Exact dimer ground states of the spin-(1, 1, ½) diamond chain

Each cell n ∈ ℤ has spins aₙ, bₙ and cₙ of lengths 1, 1 and ½ (ħ = 1), in that order. With Tₙ = aₙ + bₙ,

H = D + λV, D = Σₙ 0.5 Tₙ², V = Σₙ [cₙ·Tₙ₊₁ + cₙ·Tₙ].

Singlets on these dimers have energy 0. Bracket the range −λ₋ ≤ λ ≤ λ₊ in which no state is lower.

If C is a spin, or a sum of spins, outside a dimer of total spin T, and has length at most ℓ, then −r T²/2 ≤ C·T ≤ ℓ T²/2, with r = 1 for ℓ = ½ and ℓ + 1 otherwise, the triplet being the worst case. H ≥ 0 as long as each dimer's term in D pays for its terms in λV.

For λ > 0, the terms of V, grouped by dimer, obey (cₙ₋₁ + cₙ)·Tₙ ≥ −2 Tₙ²/2, so λ₊ ≥ 1/2.

Any state with ⟨λV⟩ < 0 wins once |λ| > ⟨D⟩/|⟨V⟩|. Trial states that gained little or nothing are left out. As a product state that repeats every two cells, couple a₁ with b₁ to a singlet, so that ⟨a₁·b₁⟩ = −2; couple a₂ + c₂ (spin 3/2) with b₂ to total spin ½, pointing down, so that ⟨a₂·b₂⟩ = −5/3, ⟨b₂·c₂⟩ = −5/6, ⟨aᶻ₂⟩ = −5/9, ⟨cᶻ₂⟩ = −5/18 and ⟨bᶻ₂⟩ = 1/3; point c₁ up. Per cell this has ⟨D⟩ = 1/6 and ⟨V⟩ = −2/9, so λ₊ ≤ 3/4. The best state of a finite run, with singlets and unpolarized lone spins elsewhere, gives λ₊ ≤ 1/2 on c₁…c₂ (total spin 0). So λ₊ = 1/2 exactly. The upper bound comes from the finite run c₁…c₂, by a separate certificate that is not printed.

For λ < 0, the terms of −V, grouped by dimer, obey −(cₙ₋₁ + cₙ)·Tₙ ≥ −Tₙ²/2, so λ₋ ≥ 1.

As a product state that repeats every cell, point a₁, b₁, c₁ up. Per cell this has ⟨D⟩ = 3 and ⟨V⟩ = 2, so λ₋ ≤ 3/2. Finite runs give λ₋ ≤ 1 on c₁…c₂ (total spin 2). So λ₋ = 1 exactly. The upper bound comes from the finite run c₁…c₂, by a separate certificate that is not printed.